Two strictly correlated electrons in a nanocrystal of 8 cubes

In continuous space, the density ρ is constant on unit cubes, listed with their lowest corners: A (0,0,0) 0.35, B (1,0,0) 0.2, C (0,1,0) 0.3, D (1,1,0) 0.15, E (2,1,0) 0.1, F (1,2,0) 0.1, G (0,1,1) 0.5, H (1,1,1) 0.3. Pairs at distance d repel with w = 1/√(d² + 1). V is the least mean repulsion of any plan, a joint distribution of the 2 positions with density ρ.

Bounds on V are rounded outwards (lower ones down, upper ones up), and the constant κ is rounded up. Gaps come from the printed numbers.

With ∫rρ = (1.95, 2.55, 1.8) and ∫r²ρ = 9.00, the mean d² of a pair is at most about 2(9.00 − 13.55/2) = 4.45, which would need a fixed centre of mass. As w is falling and convex in d², V ≥ 0.428.

A plan on cell centres becomes a continuous one, with the same distances, when all particles slide together across their cells. This one gives V ≤ 0.525:
probability | cells | d² | repulsion, rounded
0.1 | AF | 5 | 0.4082
0.15 | AG | 2 | 0.5774
0.1 | AH | 3 | 0.5000
0.2 | BG | 3 | 0.5000
0.1 | CE | 4 | 0.4472
0.2 | CH | 2 | 0.5774
0.15 | DG | 2 | 0.5774

For a lower bound, take any plan and round each coordinate up or down at random, independently and without bias, to a mesh of spacing h. That adds a variance of h²/6 on average, so if w″ ≤ κ the repulsion rises by at most κh²/6 for each pair and axis, or κh²/2 in all. Here w″ peaks at d² = 1.5, and κ = 0.203 suffices. Whatever the plan, each cell's weight goes equally to its corners, giving node occupations m. So for any potential u on the nodes, the rounded plan costs at least the mesh bound, Σmu + min(repulsion − Σu), minimized over all their configurations. For h = 1, with an optimal u rounded:
y = 0, z = 0, x = 0, 1, 2: m = 0.04375, 0.06875, 0.025; u = 0.122, 0.152, 0.099
y = 1, z = 0, x = 0, 1, 2, 3: m = 0.08125, 0.125, 0.05625, 0.0125; u = 0.188, 0.227, 0.152, 0.03
y = 2, z = 0, x = 0, 1, 2, 3: m = 0.0375, 0.06875, 0.04375, 0.0125; u = 0.122, 0.188, 0.122, 0
y = 3, z = 0, x = 1, 2: m = 0.0125, 0.0125; u = 0.03, 0
y = 0, z = 1, x = 0, 1, 2: m = 0.04375, 0.06875, 0.025; u = 0.152, 0.191, 0.116
y = 1, z = 1, x = 0, 1, 2, 3: m = 0.14375, 0.225, 0.09375, 0.0125; u = 0.227, 0.349, 0.191, 0.06
y = 2, z = 1, x = 0, 1, 2, 3: m = 0.1, 0.16875, 0.08125, 0.0125; u = 0.188, 0.227, 0.152, 0.03
y = 3, z = 1, x = 1, 2: m = 0.0125, 0.0125; u = 0.069, 0.03
y = 1, z = 2, x = 0, 1, 2: m = 0.0625, 0.1, 0.0375; u = 0.152, 0.191, 0.116
y = 2, z = 2, x = 0, 1, 2: m = 0.0625, 0.1, 0.0375; u = 0.122, 0.152, 0.099
Rounded down, Σmu is 0.3771 and the minimum is 0.0289, with particles at (0, 0, 0) and (1, 2, 1).

Finer meshes, with upper bounds from sliding plans across cells of side h (the best of which stands for V in gap/V), give
h | nodes | mesh bound | κh²/2, rounded up | V ≥ | V ≤ | gap/V | time
1 | 32 | 0.406 | 0.102 | 0.304 | 0.525 | 48% | 0.01 s
1/2 | 141 | 0.439 | 0.026 | 0.413 | 0.471 | 13% | 0.04 s
1/3 | 376 | 0.4473 | 0.0113 | 0.4360 | 0.4613 | 5.5% | 0.2 s
1/4 | 785 | 0.4502 | 0.0064 | 0.4438 | 0.4585 | 3.2% | 0.7 s

Averages over the finest plan (uncertified):
one electron in | its partner's position | distance
A, around (0.5, 0.5, 0.5) | (1.2, 1.8, 1.2) | 1.9
B, around (1.5, 0.5, 0.5) | (0.4, 1.8, 1.3) | 2.0
C, around (0.5, 1.5, 0.5) | (1.5, 1.1, 1.4) | 1.9
D, around (1.5, 1.5, 0.5) | (0.2, 1.1, 1.5) | 1.9
E, around (2.5, 1.5, 0.5) | (0.5, 1.3, 1.1) | 2.2
F, around (1.5, 2.5, 0.5) | (0.7, 0.8, 1.0) | 2.1
G, around (0.5, 1.5, 1.5) | (1.4, 1.0, 0.4) | 2.0
H, around (1.5, 1.5, 1.5) | (0.3, 1.0, 0.4) | 1.9